Raising a lower bound a few operators at a time: 6 electrons in 5 orbitals of the molecule C=NNN with its N2–N3 bond stretched to 1.85 Å, in a state of higher spin

The molecule CH₅N₃ (SMILES C=NNN, with its heavy atoms numbered from the left), with its N2–N3 bond stretched from 1.33 to 1.85 Å. Bond lengths in Å: C–N2 1.27. We keep 6 electrons in 5 delocalized RHF/6-31G orbitals, named by their main parts, and freeze the other 26. Filled in the mean field: 1 = sp(N2) + σ(N2–N3), 2 = σ(N2–N3) + π(C–N2), 3 = sp(N2) − σ(N2–N3) + π(C–N2). Empty: 4 = π*(C–N2), 5 = σ*(N2–N3).

Let a_p and b_p remove an up and a down electron from orbital p, and E_pq = a_p†a_q + b_p†b_q. Then H = Σ h_pq E_pq + ½ Σ (pq|rs) (E_pq E_rs − δ_qr E_ps) is defined by these rounded integrals, with h_pq = h_qp and (pq|rs) = (qp|rs) = (rs|pq). Any others are set to zero. That can drop small repulsion integrals, apart from their mean field, which we add to h. With that and the rounding, this H is only a model of the active space. Energies are in millihartree.
h11 = −3132, h22 = −2608, h33 = −2680, h44 = −2287, h55 = −2361, h12 = 58, h13 = −178, h14 = 73, h15 = −342, h23 = 72, h24 = 484, h25 = −47, h34 = 188, h35 = 341
(11|11) = 651, (11|22) = 454, (11|33) = 507, (11|44) = 450, (11|55) = 538, (22|22) = 479, (22|33) = 428, (22|44) = 483, (22|55) = 410, (33|33) = 492, (33|44) = 429, (33|55) = 478, (44|44) = 528, (44|55) = 402, (55|55) = 583
(12|12) = 53, (13|13) = 99, (14|14) = 48, (15|15) = 95, (23|23) = 40, (24|24) = 133, (25|25) = 33, (34|34) = 44, (35|35) = 112, (45|45) = 22
(11|12) = −24, (11|13) = 49, (11|14) = −18, (11|15) = 99, (11|23) = −40, (11|24) = −142, (11|34) = −65, (11|35) = −56, (22|12) = −34, (22|13) = 42, (22|15) = 60, (22|24) = −63, (22|25) = 30, (22|35) = −73, (33|13) = 46, (33|14) = −17, (33|15) = 28, (33|23) = −24, (33|24) = −85, (33|34) = −48, (33|35) = −60, (44|12) = −21, (44|13) = 50, (44|14) = −17, (44|15) = 71, (44|23) = 34, (44|24) = −32, (44|25) = 36, (44|35) = −78, (44|45) = 21, (55|13) = −35, (55|15) = 31, (55|23) = −45, (55|24) = −96, (55|25) = −25, (55|34) = −55, (55|45) = −23
(12|13) = −32, (12|14) = −32, (12|15) = −18, (12|24) = 22, (12|35) = 35, (12|45) = −19, (13|14) = −23, (13|15) = 22, (13|24) = −31, (13|25) = 32, (13|35) = −65, (14|25) = −17, (14|34) = 17, (15|23) = 16, (15|24) = −43, (15|25) = 21, (15|35) = −63, (23|24) = 32, (23|45) = 16, (24|34) = 52, (24|35) = 45, (25|35) = −41, (35|45) = −22

Here we take a higher spin than the mean field has, and keep the same orbitals and geometry.

E₀ is the lowest energy of this finite-basis H for N↑ = 4 up and N↓ = 2 down electrons. Write u_p = a_p†a_p and d_p = b_p†b_p for the occupations. ⟨H⟩ is linear in the moments, the expectation values of normal-ordered products, which make up the reduced density matrices (RDMs). As H is real, we can take the state to be real, so that a product and its adjoint have the same moment. Minimizing ⟨H⟩ over all values of the moments that meet a chosen set of necessary conditions is a semidefinite program, and gives a lower bound (the variational 2-RDM method, or bootstrap).

The N-representability conditions that we impose are:
- Sum rules: ⟨(N↑ − 4)X⟩ = ⟨(N↓ − 2)X⟩ = 0, where X is 1, a_p†a_q or b_p†b_q.
- Box bounds: a product of occupations has a moment between 0 and 1, and any other moment is within ±0.5.
- ⟨A†A⟩ ≥ 0 for each single operator A that is a product of one or two creators or annihilators.
- The square O†O has ⟨O†O⟩ ≥ 0 for every real combination O of the operators in a chosen basis, so that their moment matrix ⟨A†B⟩ is positive semidefinite. It has a block for each way of changing N↑ and N↓: a†a (with b†b and 1), a†b, b†a, aa, ba, bb, a†a†, a†b†, b†b†, a, b, a† and b†. Complete blocks give the P (pair), Q (hole pair) and G (particle–hole) conditions.

This H is small enough to diagonalize, so we do that first. To make a trial state, we take the main kets of the exact lowest state, and optimize and round their amplitudes. This trial state, which we don't normalize, gives an upper bound. In its kets, pq creates the singlet pair a_p†b_q† + a_q†b_p†, pp creates a_p†b_p†, and a lone p creates a_p†.
ψ = 100|11 33 2 4⟩ + 45|11 22 3 4⟩ + 36|11 22 3 5⟩ − 16|11 55 2 4⟩ − 12|22 33 1 5⟩ − 7|11 44 3 5⟩ − 7|13 55 2 4⟩ − 7|33 55 2 4⟩ − 6|11 55 3 4⟩ − 5|11 25 3 4⟩ − 5|11 33 2 5⟩ + 4|33 44 1 5⟩ − 3|11 55 2 3⟩ − 3|22 55 3 4⟩ + 2|11 33 4 5⟩ + 2|11 44 2 3⟩ − 2|14 22 3 5⟩ + 2|22 55 1 3⟩ − 2|22 55 1 4⟩ + 2|25 33 1 4⟩ + 2|33 55 1 4⟩ − |11 22 4 5⟩ + |12 44 3 5⟩ + |12 55 3 4⟩ − |24 33 1 5⟩
Its energy is U ≈ −9921.559, and its correlation energy, counted from the determinant of its most occupied natural orbitals, is 44. The orbitals hold 1.97, 1.24, 1.71, 0.90 and 0.18 electrons. By the gap we mean U minus the lower bound, and by a gain or loss a rise or fall of the lower bound. We also solve with complete blocks beforehand, and use that bound and E₀ to judge our progress and decide when to stop.

We start from the 107 operators that come nearest to annihilating ψ, and add 10 by a quick search that, after each solve, takes the candidate with the highest estimated gain per operator. That gives this basis:
Block a†a: all but the constant, u1, u2, u3, a4†a1, a4†a3, u4, a4†a5, a5†a1, a5†a2, a5†a3, a5†a4, d1, b2†b1, d2, b2†b3, b3†b2, d3, b4†b1, b4†b2, b4†b3 and b5†b1
Block a†b: all but a4†b1, a4†b2, a5†b1 and a5†b3
Block b†a: b1†a1, b1†a2, b1†a3, b1†a4, b1†a5, b2†a5, b3†a5, b4†a5, b5†a5
Block aa: a5a1, a5a2, a5a3, a5a4
Block ba: b4a1, b5a1, b4a2, b5a2, b4a3, b5a3, b4a4, b5a4, b3a5, b4a5, b5a5
Block bb: all but b2b1 and b3b1
Block a†b†: all but a4†b5† and a5†b4†
Block b†b†: b1†b2†, b1†b3†, b1†b4†, b1†b5†, b2†b3†
Block a: a5
Block b: b4, b5
Block a†: a1†, a2†, a3†
Block b†: b1†
The bound is then −9983.7.

At each step we look for single operators or small groups that would rule out the current minimizer, and shortlist them, mainly by cheap estimates that use ψ. We try each candidate by solving again, and keep the one that raises the bound most per operator. Those that we show or work through are picked afterwards: the winner, and a sample that favours large gains and violations. Choices are made before rounding, and ties or very near ties are broken arbitrarily. Gains, losses and computed bounds follow from the rounded gaps, so a very small gain or loss shows as zero. Moments, matrix entries, weights and other diagnostics are each rounded from unrounded values, so they can disagree in the last digits, or show as zero when small. Numbers are computed in floating point unless they are called proved. Proved bounds are rounded outwards, and the windows between them come from the printed numbers, as do percentages. By the minimizer we mean the optimal moments, taken near their analytic centre if they aren't unique.

In tables, O combines the new operators, and perhaps some already in the basis, so that its square has a negative average at the minimizer.

Steps 1 to 3, showing only what we keep:
step | gap | add | O | ⟨O†O⟩ | in ψ | gain
1 | 62.1 | a5†b1 | a2†b4 + 0.6 a5†b1 | −0.40 | 0.27 | 21.0
2 | 41.1 | a5†b3 | a5†b4 + 0.7 a5†b2 + 0.6 a5†b3 | −0.18 | 0.050 | 11.7
3 | 29.39 | a4†b1 | a4†b5 − 0.8 a2†b5 − 0.4 a4†b1 | −0.062 | 0.011 | 9.35

The dual solution is a certificate: it writes ⟨H⟩ as the bound plus nonnegative terms, such as weighted squares. A term's slack is its value in ψ, so the slacks add up to the gap and show where the bound, or ψ, falls short. In a tight certificate, an operator's square can therefore have a large weight only if the operator nearly annihilates ψ. A certificate's split into squares isn't unique, so squares that we quote in different places can come from different splits.

Step 4. The gap is 20.04. We try 31 candidates, and show 9.
(a) The minimizer has ⟨u2u4⟩ = 0.637 (0.88 in ψ), ⟨u2⟩ = 0.979, ⟨u3⟩ = 0.960, ⟨u4⟩ = 0.658, ⟨u2u3⟩ = 0.939, ⟨a3†a4⟩ = −0.012 and ⟨u2a3†a4⟩ = −0.026. For O = a2†a3† + a2†a4†,
⟨O†O⟩ = [1 − ⟨u2⟩ − ⟨u3⟩ + ⟨u2u3⟩] + [1 − ⟨u2⟩ − ⟨u4⟩ + ⟨u2u4⟩] + 2[⟨u2a3†a4⟩ − ⟨a3†a4⟩] = 0.000 + 0.000 − 0.028 = −0.028, against 0 in ψ.
Adding a2†a3† and a2†a4† gains 0.54.
(b) The minimizer has ⟨b1†b2†b5b4⟩ = −0.096 (0.00 in ψ; coefficient 52 in ⟨H⟩, counting every term with this moment), ⟨b1†b2†b4b3⟩ = 0.091 (0.00 in ψ; coefficient −62 in ⟨H⟩), ⟨d1d2⟩ = 0.41, ⟨d3d4⟩ = 0.013, ⟨d4d5⟩ = 0.013 and ⟨d4b3†b5⟩ = 0.005. For O = b5b4 − 0.9 b4b3 + 0.4 b2b1,
⟨O†O⟩ = ⟨d4d5⟩ + 0.81⟨d3d4⟩ + 0.16⟨d1d2⟩ + 1.8⟨d4b3†b5⟩ + 0.8⟨b1†b2†b5b4⟩ − 0.72⟨b1†b2†b4b3⟩ = 0.013 + 0.011 + 0.066 + 0.009 − 0.077 − 0.066 = −0.044, against 0.038 in ψ.
Adding b2b1 gains 2.01.
(c) The minimizer has ⟨d2⟩ = 0.43, ⟨d5⟩ = 0.044, ⟨d1d5⟩ = 0.025, ⟨d2d4⟩ = 0.00, ⟨a2†b5†b1a4⟩ = 0.001 and ⟨a2†b2†b4a4⟩ = −0.058. For O = b1†b5 − 0.6 a2†a4 − 0.3 b4†b2,
⟨O†O⟩ = [⟨d5⟩ − ⟨d1d5⟩] + 0.36[⟨u4⟩ − ⟨u2u4⟩] + 0.09[⟨d2⟩ − ⟨d2d4⟩] − 1.2⟨a2†b5†b1a4⟩ + 0.6⟨b1†b2†b5b4⟩ + 0.36⟨a2†b2†b4a4⟩ = 0.0190 + 0.0076 + 0.0387 − 0.0012 − 0.0576 − 0.0209 = −0.0144, against 0.026 in ψ.
Adding b4†b2 gains 3.05.
Gains from other candidates: a4†a5 → 0.19; a5†a4 → 0.80; d2 → 0.64; b4†b1 → 0.33; a4†b2 → 7.40; a2†a3† and a4†a5† → 2.89.
We keep a4†b2, which moves an electron from σ(N2–N3) + π(C–N2) to π*(C–N2) and flips its spin. To see why a4†b2 and a5†b3 go together, note that a4†b2|11 22 3 5⟩ = a5†b3|11 33 2 4⟩. These kets have amplitudes 36 and 100 in ψ, so they cancel in a4†b2 − 0.36 a5†b3. Its square averages to 0.011 in ψ, against 0.10 for a4†b2 alone. The new certificate has a4†b2 in the square of a2†b4 + 0.82 a3†b4 + 0.45 a4†b5 − 0.37 a4†b2 + …, with weight 136, and its cross terms with a4†b2 supply 83 of the coefficient 104 of ⟨a3†b2†b4a4⟩ in ⟨H⟩.

Step 5. The gap is 12.64. We try 30 candidates, and show 9.
Slack in each block or other part of the certificate, leaving out any that rounds to zero: a†a 7.4, a†b 2.2, bb 0.4, a†b† 2.6.
Terms with most slack, taking at most one from each block: the square of b2†b4 + 0.93 a3†a5 − 0.55 a1†a5 + 0.43 a4†a2 + … with weight 112 has 4.3; the square of a4†b1† − 0.69 a3†b1† + 0.69 a1†b1† + 0.43 a1†b5† + … with weight 64 has 1.5.
The minimizer has ⟨b1†b3†b5b2⟩ = −0.083 (0.00 in ψ; coefficient 38 in ⟨H⟩), ⟨d1d3⟩ = 0.56, ⟨d2d5⟩ = 0.005, ⟨d3d5⟩ = 0.006, ⟨d3b1†b5⟩ = −0.038 and ⟨d5b2†b3⟩ = 0.002. For O = b5b2 − 0.5 b5b3 + 0.2 b3b1,
⟨O†O⟩ = ⟨d2d5⟩ + 0.25⟨d3d5⟩ + 0.04⟨d1d3⟩ − ⟨d5b2†b3⟩ + 0.4⟨b1†b3†b5b2⟩ + 0.2⟨d3b1†b5⟩ = 0.0050 + 0.0015 + 0.0224 − 0.0020 − 0.0332 − 0.0076 = −0.0139, against 0.031 in ψ.
Adding b3b1 gains 0.31.
Other candidates:
add | O | ⟨O†O⟩ | in ψ | gain
b2†b3 | a3†a5 − b1†b5 + 0.5 b2†b4 + 0.3 a4†a2 + 0.3 b2†b3 + 0.1 b5†b3 | −0.019 | 0.075 | 1.63
b3†b2 | b1†b4 + 0.2 b3†b2 + 0.2 b5†b2 | −0.0095 | 0.020 | 1.29
b4†b2 | b1†b3 + b1†b5 − 0.9 a2†a4 − 0.5 b4†b2 − 0.2 u5 | −0.026 | 0.064 | 1.71
b5†b1 | a1†a5 − 0.9 b2†b4 − 0.3 a4†a2 + 0.2 b3†b1 + 0.1 b5†b1 − 0.1 b5†b3 | −0.011 | 0.013 | 2.45
b2b1 | b4b3 − 0.7 b5b4 − 0.3 b2b1 | −0.024 | 0.022 | 1.89
a2†a3†, a4†a5† | a2†a3† + a4†a5† | −0.12 | 0 | 2.88
a4†b5† | a5†b1† + 0.6 a1†b2† + 0.6 a2†b1† + 0.3 a2†b3† + 0.1 a4†b2† − 0.1 a4†b5† | −0.0018 | 0.0015 | 0.24
a5†b4† | a2†b1† − 0.3 a3†b2† + 0.2 a5†b3† − 0.1 a5†b4† − 0.08 a5†b2† + 0.05 a5†b5† | −0.0033 | 0.0051 | 0.49
We keep b5†b1, which moves an electron from sp(N2) + σ(N2–N3) to σ*(N2–N3).

Step 6. The gap is 10.19. We try 31 candidates.
As a check, we then solve for each operator not yet in block a†a, with these gains: the constant → 0.07; u1 → 0.08; u2 → 0.07; u3 → 0.05; a4†a1 → 0.04; a4†a3 → 0.53; u4 → 0.14; a4†a5 → 0.49; a5†a1 → 0.25; a5†a2 → 0.36; a5†a3 → 0.93; a5†a4 → 1.03; d1 → 0.18; b2†b1 → 1.21; d2 → 0.43; b2†b3 → 1.71; b3†b2 → 1.12; d3 → 0.10; b4†b1 → 0.15; b4†b2 → 1.48; b4†b3 → 0.08.
And for each not yet in block bb: b2b1 → 1.46; b3b1 → 0.46.
And for each not yet in block a†b†: a4†b5† → 0.26; a5†b4† → 0.51.
And for each not yet in block b†b†: b2†b4† → 0.00; b2†b5† → 0.00; b3†b4† → 0.09; b3†b5† → 0.00; b4†b5† → 0.00.
The best of these is also the best of our candidates. We keep b2†b3.

Step 7. The gap is 8.48. We try 30 candidates, and show 10.
Terms with most slack: the square of b2†b4 + 0.73 a3†a5 + 0.42 b1†b2 − 0.34 a1†a5 + … with weight 147 has 2.9; the square of a4†b1† − 0.8 a3†b1† + 0.7 a1†b1† + 0.44 a2†b2† + … with weight 76 has 0.9.
The minimizer has ⟨d1d2⟩ = 0.31 (0.24 in ψ). For A = b1†b2, B = a5†a4, C = b5†b2 and D = b5†b3,
⟨A†A⟩ = ⟨d2⟩ − ⟨d1d2⟩ = 0.0241
⟨A†B⟩ = ⟨a4†b1†b2a5⟩ = 0.115, ⟨B†B⟩ = ⟨u4⟩ − ⟨u4u5⟩ = 0.72
⟨A†C⟩ = −⟨d2b1†b5⟩ = −0.042, ⟨B†C⟩ = ⟨a4†b5†b2a5⟩ = 0.002, ⟨C†C⟩ = ⟨d2⟩ − ⟨d2d5⟩ = 0.32
⟨A†D⟩ = ⟨b1†b3†b5b2⟩ = −0.052, ⟨B†D⟩ = ⟨a4†b5†b3a5⟩ = 0.01, ⟨C†D⟩ = ⟨b2†b3⟩ − ⟨d5b2†b3⟩ = −0.19, ⟨D†D⟩ = ⟨d3⟩ − ⟨d3d5⟩ = 0.64
So O = A − 0.2B + 0.2C + 0.14D has ⟨O†O⟩ = −0.010, against 0.018 in ψ.
Adding a5†a4 gains 1.15.
Other candidates:
add | O | ⟨O†O⟩ | in ψ | gain
u4, b3†b2 | b1†b4 + 0.4 b1†b2 + 0.4 b3†b2 + 0.1 u4 | −0.024 | 0.013 | 1.65
b2†b1 | b2†b4 + 0.6 b3†b5 − 0.4 b3†b1 + 0.2 a4†a2 + 0.2 b2†b1 | −0.021 | 0.031 | 0.99
b4†b2 | b1†b3 − 0.6 a2†a4 − 0.3 b4†b2 − 0.3 b4†b5 − 0.2 u5 + 0.1 b5†b2 | −0.0041 | 0.023 | 1.33
b2b1 | b4b3 − 0.5 b3b2 − 0.3 b2b1 | −0.023 | 0.015 | 1.16
b2b1, b3b1 | b4b3 − 0.8 b5b2 − 0.4 b2b1 − 0.2 b3b1 | −0.059 | 0.014 | 2.23
b3b1 | b4b3 + b5b4 − 0.9 b5b2 − 0.2 b3b1 | −0.018 | 0.030 | 0.30
a2†a3†, a4†a5† | a2†a3† + a4†a5† | −0.057 | 0 | 0.97
a4†b5† | a4†b2† + 0.6 a4†b3† − 0.5 a3†b2† + 0.3 a5†b3† − 0.24 a3†b3† − 0.17 a4†b5† | −0.0023 | 0.0031 | 0.22
a5†b4† | a2†b1† + 0.5 a5†b1† + 0.2 a4†b1† − 0.1 a5†b4† | −0.0040 | 0.0036 | 0.40
We keep b4†b2, which moves an electron from σ(N2–N3) + π(C–N2) to π*(C–N2).

Step 8. The gap is 7.15. We try 28 candidates, and show 8.
(a) The minimizer has ⟨u5⟩ = 0.275 (0.15 in ψ), ⟨a2†a3†a5a4⟩ = −0.026 (0.000 in ψ; coefficient 90 in ⟨H⟩), ⟨u2⟩ = 0.986, ⟨u3⟩ = 0.972, ⟨u4⟩ = 0.778, ⟨u2u3⟩ = 0.958 and ⟨u4u5⟩ = 0.053. For O = a2†a3† + a4†a5†,
⟨O†O⟩ = [1 − ⟨u2⟩ − ⟨u3⟩ + ⟨u2u3⟩] + [1 − ⟨u4⟩ − ⟨u5⟩ + ⟨u4u5⟩] + 2⟨a2†a3†a5a4⟩ = 0.000 + 0.000 − 0.052 = −0.052, against 0 in ψ.
Adding a2†a3† and a4†a5† gains 0.97.
(b) The minimizer has ⟨d1d2⟩ = 0.28 (0.24 in ψ) and ⟨a4†b1†b2a5⟩ = 0.12 (0.09 in ψ; coefficient −38 in ⟨H⟩). For A = b1†b2, B = a5†a4, C = b5†b2 and D = b5†b3,
⟨A†A⟩ = ⟨d2⟩ − ⟨d1d2⟩ = 0.0237
⟨A†B⟩ = ⟨a4†b1†b2a5⟩ = 0.121, ⟨B†B⟩ = ⟨u4⟩ − ⟨u4u5⟩ = 0.73
⟨A†C⟩ = −⟨d2b1†b5⟩ = −0.037, ⟨B†C⟩ = ⟨a4†b5†b2a5⟩ = −0.002, ⟨C†C⟩ = ⟨d2⟩ − ⟨d2d5⟩ = 0.30
⟨A†D⟩ = ⟨b1†b3†b5b2⟩ = −0.056, ⟨B†D⟩ = ⟨a4†b5†b3a5⟩ = 0.00, ⟨C†D⟩ = ⟨b2†b3⟩ − ⟨d5b2†b3⟩ = −0.18, ⟨D†D⟩ = ⟨d3⟩ − ⟨d3d5⟩ = 0.66
So O = A − 0.2B + 0.2C + 0.1D has ⟨O†O⟩ = −0.010, against 0.016 in ψ.
Adding a5†a4 gains 1.13.
Gains from other candidates: u3, a5†a2 and b3†b2 → 1.49; a4†a1 → 0.04; u4 → 0.08; b2†b1 → 0.90; b4†b3 → 0.38; b2b1 → 0.80.
We keep a5†a4, which moves an electron from π*(C–N2) to σ*(N2–N3). Note that b1†b2|22 33 1 5⟩ = −a5†a4|11 33 2 4⟩. These kets have amplitudes −12 and 100 in ψ, so they cancel in b1†b2 − 0.12 a5†a4. Its square averages to 0.0041 in ψ, against 0.012 for b1†b2 alone.

Step 9. The gap is 6.02. We try 29 candidates, and show 13.
Slack by part: a†a 3.4, a†b 1.1, bb 0.3, a†b† 1.2.
Terms with most slack: the square of a3†a5 + 0.92 b2†b4 − 0.54 a1†a5 − 0.43 b1†b3 + … with weight 120 has 1.7; the square of a2†b4 + 0.46 a3†b4 + 0.33 a1†b4 + 0.32 a3†b5 + … with weight 191 has 0.5; the square of a1†b1† + 0.86 a4†b1† − 0.83 a3†b1† − 0.61 a3†b2† + … with weight 57 has 0.5.
(a) The minimizer has ⟨b1†b2†b4b3⟩ = 0.045 (0.00 in ψ; coefficient −62 in ⟨H⟩), ⟨d1d2⟩ = 0.28, ⟨d2d3⟩ = 0.018, ⟨d3d4⟩ = 0.001, ⟨d2b1†b3⟩ = 0.038 and ⟨d3b2†b4⟩ = −0.003. For O = b4b3 − 0.4 b3b2 − 0.2 b2b1,
⟨O†O⟩ = ⟨d3d4⟩ + 0.16⟨d2d3⟩ + 0.04⟨d1d2⟩ + 0.8⟨d3b2†b4⟩ − 0.4⟨b1†b2†b4b3⟩ − 0.16⟨d2b1†b3⟩ = 0.0010 + 0.0029 + 0.0112 − 0.0024 − 0.0180 − 0.0061 = −0.0114, against 0.0069 in ψ.
Adding b2b1 gains 0.69.
(b) The minimizer has ⟨u5⟩ = 0.273 (0.15 in ψ), ⟨a2†a3†a5a4⟩ = −0.028 (0.000 in ψ; coefficient 90 in ⟨H⟩), ⟨u2⟩ = 0.985, ⟨u3⟩ = 0.972, ⟨u4⟩ = 0.781, ⟨u2u3⟩ = 0.957 and ⟨u4u5⟩ = 0.054. For O = a2†a3† + a4†a5†,
⟨O†O⟩ = [1 − ⟨u2⟩ − ⟨u3⟩ + ⟨u2u3⟩] + [1 − ⟨u4⟩ − ⟨u5⟩ + ⟨u4u5⟩] + 2⟨a2†a3†a5a4⟩ = 0.000 + 0.000 − 0.056 = −0.056, against 0 in ψ.
Adding a2†a3† and a4†a5† gains 1.14.
(c) The minimizer has ⟨d1d3⟩ = 0.64, ⟨d1b2†b3⟩ = −0.17 and ⟨d3b1†b4⟩ = −0.020. For O = b4b3 − 0.2 b2b1 − 0.1 b3b1,
⟨O†O⟩ = ⟨d3d4⟩ + 0.04⟨d1d2⟩ + 0.01⟨d1d3⟩ − 0.4⟨b1†b2†b4b3⟩ + 0.2⟨d3b1†b4⟩ + 0.04⟨d1b2†b3⟩ = 0.0010 + 0.0112 + 0.0064 − 0.0180 − 0.0040 − 0.0068 = −0.0102, against 0.0049 in ψ.
Adding b2b1 and b3b1 gains 1.21, and separately they gain 0.69 and 0.23.
Gains from other candidates: the constant → 0.08; u1 → 0.09; a4†a5 → 0.66; a5†a2 → 0.19; a5†a3 → 0.67; d1 → 0.07; b2†b1 → 0.59; b4†b1 → 0.07; b3b1 → 0.23; a5†b4† → 0.30.
We keep b2b1, which takes a pair from sp(N2) + σ(N2–N3) and σ(N2–N3) + π(C–N2).

Step 10. The gap is 5.33. We try 27 candidates, and show 12.
(a) The minimizer has ⟨u1u5⟩ = 0.25 (0.14 in ψ). For A = a1†a5, B = a3†a5, C = a4†a5 and D = b2†b3,
⟨A†A⟩ = ⟨u5⟩ − ⟨u1u5⟩ = 0.0102
⟨A†B⟩ = −⟨u5a1†a3⟩ = −0.0153, ⟨B†B⟩ = ⟨u5⟩ − ⟨u3u5⟩ = 0.028
⟨A†C⟩ = −⟨u5a1†a4⟩ = 0.0289, ⟨B†C⟩ = −⟨u5a3†a4⟩ = 0.002, ⟨C†C⟩ = ⟨u5⟩ − ⟨u4u5⟩ = 0.205
⟨A†D⟩ = ⟨a1†b3†b2a5⟩ = −0.003, ⟨B†D⟩ = ⟨a3†b3†b2a5⟩ = −0.019, ⟨C†D⟩ = ⟨a4†b3†b2a5⟩ = −0.27, ⟨D†D⟩ = ⟨d3⟩ − ⟨d2d3⟩ = 0.65
So O = A + 0.5B − 0.2C − 0.08D has ⟨O†O⟩ = −0.0043, against 0.0028 in ψ.
Adding a4†a5 gains 0.68.
(b) The minimizer has ⟨u5⟩ = 0.258 (0.15 in ψ), ⟨a2†a3†a5a4⟩ = −0.026 (0.000 in ψ; coefficient 90 in ⟨H⟩), ⟨u2⟩ = 0.985, ⟨u3⟩ = 0.972, ⟨u4⟩ = 0.795, ⟨u2u3⟩ = 0.958 and ⟨u4u5⟩ = 0.053. For O = a2†a3† + a4†a5†,
⟨O†O⟩ = [1 − ⟨u2⟩ − ⟨u3⟩ + ⟨u2u3⟩] + [1 − ⟨u4⟩ − ⟨u5⟩ + ⟨u4u5⟩] + 2⟨a2†a3†a5a4⟩ = 0.001 + 0.000 − 0.052 = −0.051, against 0 in ψ.
Adding a2†a3† and a4†a5† gains 1.02.
Gains from other candidates: u2 → 0.14; a4†a3 → 0.31; a4†a5 and d2 → 1.17; a5†a3 → 0.50; d1 → 0.09; d2 → 0.59; b4†b1 → 0.07; b3b1 → 0.52; a1†a2†, a2†a3† and a4†a5† → 1.14; a5†b4† → 0.27.
We keep a4†a5, which moves an electron from σ*(N2–N3) to π*(C–N2).

Step 11. The gap is 4.65. We try 27 candidates, and show 7.
(a) The minimizer has ⟨b1†b2†b4b3⟩ = 0.031 (0.001 in ψ; coefficient −62 in ⟨H⟩), ⟨d2b1†b5⟩ = 0.029 (0.005 in ψ; coefficient 120 in ⟨H⟩), ⟨d3b1†b4⟩ = −0.022 (−0.001 in ψ; coefficient −34 in ⟨H⟩), ⟨d1d2⟩ = 0.287, ⟨d1d3⟩ = 0.65, ⟨d2d5⟩ = 0.011, ⟨d3d4⟩ = 0.0052, ⟨d1b2†b3⟩ = −0.209, ⟨b1†b3†b5b2⟩ = −0.028 and ⟨b2†b5†b4b3⟩ = −0.0002. For O = b4b3 − 0.7 b5b2 − 0.3 b2b1 − 0.2 b3b1,
⟨O†O⟩ = ⟨d3d4⟩ + 0.49⟨d2d5⟩ + 0.09⟨d1d2⟩ + 0.04⟨d1d3⟩ − 1.4⟨b2†b5†b4b3⟩ − 0.6⟨b1†b2†b4b3⟩ + 0.4⟨d3b1†b4⟩ − 0.42⟨d2b1†b5⟩ + 0.28⟨b1†b3†b5b2⟩ + 0.12⟨d1b2†b3⟩ = 0.0624 (diagonal) − 0.0722 (cross terms) = −0.0098, against 0.011 in ψ.
Adding b3b1 gains 0.49.
(b) The minimizer has ⟨u5⟩ = 0.25 (0.15 in ψ). For A = a2†a5† and B = a3†a5†,
⟨A†A⟩ = 1 − ⟨u2⟩ − ⟨u5⟩ + ⟨u2u5⟩ = 0
⟨A†B⟩ = −⟨a2†a3⟩ + ⟨u5a2†a3⟩ = 0.0055, ⟨B†B⟩ = 1 − ⟨u3⟩ − ⟨u5⟩ + ⟨u3u5⟩ = 0
So O = A − B has ⟨O†O⟩ = −0.011, against 0 in ψ.
Adding a2†a5† and a3†a5† gains 0.32.
Gains from other candidates: a5†a3 → 0.49; d2 → 0.49; b3†b2 → 0.08; a2†a3† and a4†a5† → 0.91; a5†b4† → 0.23.
We keep b3b1.

Step 12. The gap is 4.16. We try 24 candidates, and show 3.
add | O | ⟨O†O⟩ | in ψ | gain
a1†a2†, a2†a3†, a4†a5† | a4†a5† + 0.9 a2†a3† + 0.4 a1†a2† | −0.055 | 0 | 0.96
a2†a3†, a4†a5† | a2†a3† + a4†a5† | −0.051 | 0 | 0.92
a5†b4† | a2†b1† − 0.5 a5†b1† − 0.3 a2†b3† + 0.1 a5†b3† − 0.1 a5†b4† + 0.04 a5†b5† | −0.0019 | 0.0020 | 0.29
We keep a2†a3† and a4†a5†.

Step 13. The gap is 3.24. We try 27 candidates, and show 6.
Slack by part: a†a 1.29, a†b 0.99, bb 0.25, a†b† 0.71.
Terms with most slack: the square of a1†a5 − 0.92 a3†a5 − 0.83 b2†b4 + 0.64 b1†b3 + … with weight 65 has 0.6; the square of a2†b4 + 0.95 a3†b4 − 0.65 a5†b4 + 0.48 a1†b3 + … with weight 94 has 0.5; the square of a1†b1† + 0.85 a4†b1† + 0.79 a2†b2† − 0.42 a2†b1† + … with weight 73 has 0.28.
add | O | ⟨O†O⟩ | in ψ | gain
d2 | b1†b5 − 0.6 b1†b3 + 0.5 b3†b5 + 0.44 u5 − 0.4 d2 − 0.2 b2†b3 | −0.0018 | 0.0070 | 0.27
a1†a2† | a1†a2† + a4†a5† | −0.0070 | 0 | 0.04
a1†a5† | a1†a5† + a4†a5† | −0.0028 | 0 | 0.02
a2†a4† | a2†a4† − a4†a5† | −0.0081 | 0 | 0.11
a3†a4† | a2†a3† − a3†a4† | −0.012 | 0 | 0.11
a5†b4† | a2†b1† − 0.6 a5†b1† − 0.5 a2†b3† + 0.1 a5†b3† − 0.1 a5†b4† + 0.05 a5†b5† | −0.0027 | 0.0017 | 0.32
We keep a5†b4†, which puts a pair into π*(C–N2) and σ*(N2–N3).

Step 14. The gap is 2.918. We try 29 candidates, and show 7.
add | O | ⟨O†O⟩ | in ψ | gain
d2 | b1†b5 − 0.5 b1†b3 + 0.5 b3†b5 + 0.4 u5 − 0.4 d2 − 0.2 b2†b3 | −0.0021 | 0.0067 | 0.290
a1†a3† | a1†a3† + a2†a3† | −0.0027 | 0 | 0.026
a1†a5† | a1†a5† + a4†a5† | −0.0046 | 0 | 0.039
a2†a4† | a2†a4† − a4†a5† | −0.0085 | 0 | 0.126
a2†a5†, a3†a4†, a3†a5† | a2†a3† − 0.7 a3†a4† + 0.7 a3†a5† − 0.6 a2†a5† | −0.017 | 0 | 0.452
a3†a4† | a2†a3† − a3†a4† | −0.010 | 0 | 0.096
a4†b5† | a4†b2† + 0.8 a4†b1† − 0.6 a3†b2† + 0.5 a4†b3† − 0.2 a4†b5† | −0.0020 | 0.0021 | 0.116
We keep d2, which counts the down electrons in σ(N2–N3) + π(C–N2). Note that d2|11 22 3 4⟩ = −b2†b3|11 33 2 4⟩. These kets have amplitudes 45 and 100 in ψ, so they cancel in d2 + 0.45 b2†b3. Its square averages to 0.12 in ψ, against 0.25 for d2 alone.

Step 15. The gap is 2.628. We try 30 candidates, and show 12.
(a) The minimizer has ⟨u5⟩ = 0.20 (0.15 in ψ). For A = a2†a5† and B = a4†a5†,
⟨A†A⟩ = 1 − ⟨u2⟩ − ⟨u5⟩ + ⟨u2u5⟩ = 0
⟨A†B⟩ = −⟨a2†a4⟩ + ⟨u5a2†a4⟩ = 0.0043, ⟨B†B⟩ = 1 − ⟨u4⟩ − ⟨u5⟩ + ⟨u4u5⟩ = 0
So O = A − B has ⟨O†O⟩ = −0.0086, against 0 in ψ.
Adding a2†a5† gains 0.108.
(b) The minimizer has ⟨u5⟩ = 0.20 (0.15 in ψ) and ⟨u3u4⟩ = 0.82 (0.87 in ψ). For A = a1†a2†, B = a3†a4† and C = a4†a5†,
⟨A†A⟩ = 1 − ⟨u1⟩ − ⟨u2⟩ + ⟨u1u2⟩ = 0
⟨A†B⟩ = ⟨a1†a2†a4a3⟩ = 0.004, ⟨B†B⟩ = 1 − ⟨u3⟩ − ⟨u4⟩ + ⟨u3u4⟩ = 0
⟨A†C⟩ = ⟨a1†a2†a5a4⟩ = −0.004, ⟨B†C⟩ = ⟨a3†a5⟩ − ⟨u4a3†a5⟩ = 0.002, ⟨C†C⟩ = 1 − ⟨u4⟩ − ⟨u5⟩ + ⟨u4u5⟩ = 0
So O = A − 0.9B + 0.9C has ⟨O†O⟩ = −0.018, against 0 in ψ.
Adding a1†a2† and a3†a4† gains 0.281, and separately they gain 0.066 and 0.097.
(c) The minimizer has ⟨u3u4⟩ = 0.82 (0.87 in ψ) and ⟨u3a2†a4⟩ = 0.004 (0.013 in ψ; coefficient −170 in ⟨H⟩). For A = a2†a3† and B = a3†a4†,
⟨A†A⟩ = 1 − ⟨u2⟩ − ⟨u3⟩ + ⟨u2u3⟩ = 0
⟨A†B⟩ = ⟨a2†a4⟩ − ⟨u3a2†a4⟩ = 0.0041, ⟨B†B⟩ = 1 − ⟨u3⟩ − ⟨u4⟩ + ⟨u3u4⟩ = 0
So O = A − B has ⟨O†O⟩ = −0.0082, against 0 in ψ.
Adding a3†a4† gains 0.097.
Gains from other candidates: the constant → 0.068; u1 → 0.069; u3 → 0.052; a4†a3 → 0.111; u4 → 0.071; a5†a1 and a5†a3 → 0.262; a5†a1, a5†a3 and b3†b2 → 0.343; b4†b3 → 0.137; a4†b5† → 0.086.
We keep a1†a2† and a3†a4†. The new certificate has a1†a2† in the square of a1†a2† − 0.04 a3†a4† + 0.03 a2†a3† + 0.03 a4†a5†, with weight 496, and its cross terms with a1†a2† supply −43 of the coefficient −62 of ⟨a1†a2†a4a3⟩ in ⟨H⟩.

Step 16. The gap is 2.347. We try 29 candidates, and show 11.
Terms with most slack: the square of a3†a5 + 0.79 b2†b4 − 0.69 a1†a5 + 0.58 a2†a4 + … with weight 64 has 0.41; the square of a3†b4 + 0.83 a1†b4 + 0.59 a2†b4 + 0.51 a1†b3 + … with weight 113 has 0.37; the square of a1†b1† + 0.67 a2†b2† + 0.58 a3†b3† + 0.42 a4†b2† + … with weight 125 has 0.15.
(a) The minimizer has ⟨u5⟩ = 0.19 (0.15 in ψ) and ⟨u2u4⟩ = 0.84 (0.88 in ψ). For A = a2†a4† and B = a4†a5†,
⟨A†A⟩ = 1 − ⟨u2⟩ − ⟨u4⟩ + ⟨u2u4⟩ = 0
⟨A†B⟩ = ⟨a2†a5⟩ − ⟨u4a2†a5⟩ = 0.0032, ⟨B†B⟩ = 1 − ⟨u4⟩ − ⟨u5⟩ + ⟨u4u5⟩ = 0
So O = A − B has ⟨O†O⟩ = −0.0064, against 0 in ψ.
Adding a2†a4† gains 0.142.
(b) The minimizer has ⟨u5⟩ = 0.19 (0.15 in ψ). For A = a2†a3† and B = a3†a5†,
⟨A†A⟩ = 1 − ⟨u2⟩ − ⟨u3⟩ + ⟨u2u3⟩ = 0
⟨A†B⟩ = ⟨a2†a5⟩ − ⟨u3a2†a5⟩ = −0.0028, ⟨B†B⟩ = 1 − ⟨u3⟩ − ⟨u5⟩ + ⟨u3u5⟩ = 0
So O = A + B has ⟨O†O⟩ = −0.0056, against 0 in ψ.
Adding a3†a5† gains 0.138.
(c) The minimizer has ⟨u5⟩ = 0.19 (0.15 in ψ) and ⟨u2u4⟩ = 0.84 (0.88 in ψ). For A = a2†a4† and B = a3†a5†,
⟨A†A⟩ = 1 − ⟨u2⟩ − ⟨u4⟩ + ⟨u2u4⟩ = 0
⟨A†B⟩ = ⟨a2†a4†a5a3⟩ = −0.0043, ⟨B†B⟩ = 1 − ⟨u3⟩ − ⟨u5⟩ + ⟨u3u5⟩ = 0
So O = A + B has ⟨O†O⟩ = −0.0086, against 0 in ψ.
Adding a2†a4† and a3†a5† gains 0.307, and separately they gain 0.142 and 0.138.
Gains from other candidates: u4 → 0.058; u4 and b3†b2 → 0.168; a5†a1 and a5†a3 → 0.255; a5†a2 → 0.107; b4†b3 → 0.114; a1†a5†, a2†a4† and a3†a5† → 0.422; a2†a4†, a2†a5† and a3†a5† → 0.417; a4†b5† → 0.113.
We keep a2†a4† and a3†a5†.

Step 17. The gap is 2.040. We try 26 candidates, and show 6.
add | O | ⟨O†O⟩ | in ψ | gain
a5†a1, a5†a3 | b3†b5 + 0.9 b1†b2 − 0.4 b2†b5 + 0.17 a5†a3 − 0.13 a5†a4 − 0.1 a5†a1 | −0.0021 | 0.0074 | 0.249
a1†a3† | a1†a3† − a3†a5† | −0.0044 | 0 | 0.139
a1†a4† | a1†a4† − a2†a4† | −0.0041 | 0 | 0.254
a1†a5† | a1†a5† − a2†a4† | −0.0047 | 0 | 0.115
a2†a5† | a2†a4† − a2†a5† | −0.0019 | 0 | 0.110
a4†b5† | a2†b1† − 0.8 a3†b2† − 0.6 a3†b1† + 0.5 a2†b3† − 0.4 a3†b3† − 0.4 a4†b5† | −0.0028 | 0.00060 | 0.111
We keep a1†a4†, which puts a pair into sp(N2) + σ(N2–N3) and π*(C–N2).

Step 18. The gap is 1.786. We try 23 candidates.
Slack by part: a†a 0.66, a†b 0.66, bb 0.16, a†b† 0.31.
As a check, we then solve for each operator not yet in block a†a, with these gains: the constant → 0.017; u1 → 0.019; u2 → 0.020; u3 → 0.013; a4†a1 → 0.018; a4†a3 → 0.047; u4 → 0.017; a5†a1 → 0.020; a5†a2 → 0.078; a5†a3 → 0.116; d1 → 0.013; b2†b1 → 0.070; b3†b2 → 0.013; d3 → 0.027; b4†b1 → 0.071; b4†b3 → 0.040.
And for each not yet in block a†a†: a1†a3† → 0.119; a1†a5† → 0.037; a2†a5† → 0.177.
And for each not yet in block a†b†: a4†b5† → 0.090.
The best of these is also the best of our candidates. We keep a2†a5†, which puts a pair into σ(N2–N3) + π(C–N2) and σ*(N2–N3).

Step 19. The gap is 1.609. We try 24 candidates, and show 5.
Terms with most slack: the square of a3†b4 + 0.72 a1†b4 + 0.65 a2†b4 + 0.45 a1†b3 + … with weight 153 has 0.31; the square of a3†a5 − a1†a5 + 0.85 b2†b4 + 0.76 a2†a4 + … with weight 73 has 0.27.
add | O | ⟨O†O⟩ | in ψ | gain
a5†a1, a5†a3 | b3†b5 + 0.9 b1†b2 − 0.4 b2†b5 + 0.16 a5†a3 − 0.14 a5†a4 − 0.1 a5†a1 | −0.0019 | 0.0075 | 0.163
a5†a2 | b1†b4 − 0.4 b3†b4 − 0.3 b1†b2 + 0.3 b2†b4 − 0.1 a5†a2 | −0.00095 | 0.0016 | 0.094
a1†a3† | a1†a3† + a2†a4† | −0.00052 | 0 | 0.008
a1†a5† | a1†a5† − a2†a4† | −0.0020 | 0 | 0.027
a4†b5† | a2†b1† − a3†b2† − 0.8 a3†b1† + 0.5 a2†b3† − 0.5 a3†b3† − 0.4 a4†b5† | −0.0034 | 0.0025 | 0.085
We keep a5†a2, which moves an electron from σ(N2–N3) + π(C–N2) to σ*(N2–N3).

With 22 operators added, the bound is −9923.074 and the gap is 1.515. We stop here to keep the program small.

Gains from completing one block: a†a → 0.529; b†a → 0.000; aa → 0.000; ba → 0.000; a†a† → 0.029; a†b† → 0.085; b†b† → 0.000.
Completing every block, which gives all of P, Q and G, would leave a gap of 0.917. Adding the T1 and T2 conditions as well, ⟨O†O + OO†⟩ ≥ 0 for every cubic O, would leave 0.712.

To see which of the first 18 choices still matter, we take each out of the final basis in turn:
operators | gain when added | loss if removed now
a5†b1 | 21.0 | 3.10
a5†b3 | 11.7 | 6.42
a4†b1 | 9.35 | 4.37
a4†b2 | 7.40 | 3.94
b5†b1 | 2.45 | 0.738
b2†b3 | 1.71 | 0.365
b4†b2 | 1.33 | 0.522
a5†a4 | 1.13 | 0.389
b2b1 | 0.69 | 0.548
a4†a5 | 0.68 | 0.164
b3b1 | 0.49 | 0.354
a2†a3†, a4†a5† | 0.92 | 0.974
a5†b4† | 0.32 | 0.259
d2 | 0.290 | 0.188
a1†a2†, a3†a4† | 0.281 | 0.486
a2†a4†, a3†a5† | 0.307 | 0.479
a1†a4† | 0.254 | 0.332
a2†a5† | 0.177 | 0.193

The sum-of-squares certificate for the conditions that we chose, rounded to rational numbers and verified in exact arithmetic, proves E₀ ≥ −9923.074. These are some of its main squares:
weight | operator | slack
480 | a1†b5 − 0.27 a1†b1 + 0.26 a1†b3 + 0.15 a3†b5 + … | 0.03
417 | a3†b5 − 0.18 a5†b5 − 0.14 a5†b3 − 0.11 a2†b1 + … | 0.05
330 | a1†b1† + 0.37 a3†b3† + 0.3 a2†b2† − 0.29 a1†b3† + … | 0.08
150 | a5†b1† − 0.45 a5†b3† + 0.4 a1†b5† − 0.25 a3†b5† + … | 0.03
94 | a3†b1† + 0.91 a1†b3† + 0.53 a1†b5† − 0.43 a5†b3† + … | 0.02
86 | a3†a5 − 0.91 a1†a5 + 0.66 a2†a4 − 0.6 a2†a5 + … | 0.23
Since a1†b5 puts an electron into the nearly full sp(N2) + σ(N2–N3), it nearly annihilates ψ, and its square averages to only 0.0086 there.

With the trial state, we have proved −9923.074 ≤ E₀ ≤ −9921.558, a window of 1.516, or 3.4% of ψ's correlation energy. Our earlier diagonalization gave E₀ ≈ −9922.271, so the lower bound is off by 0.803 and the upper by 0.713.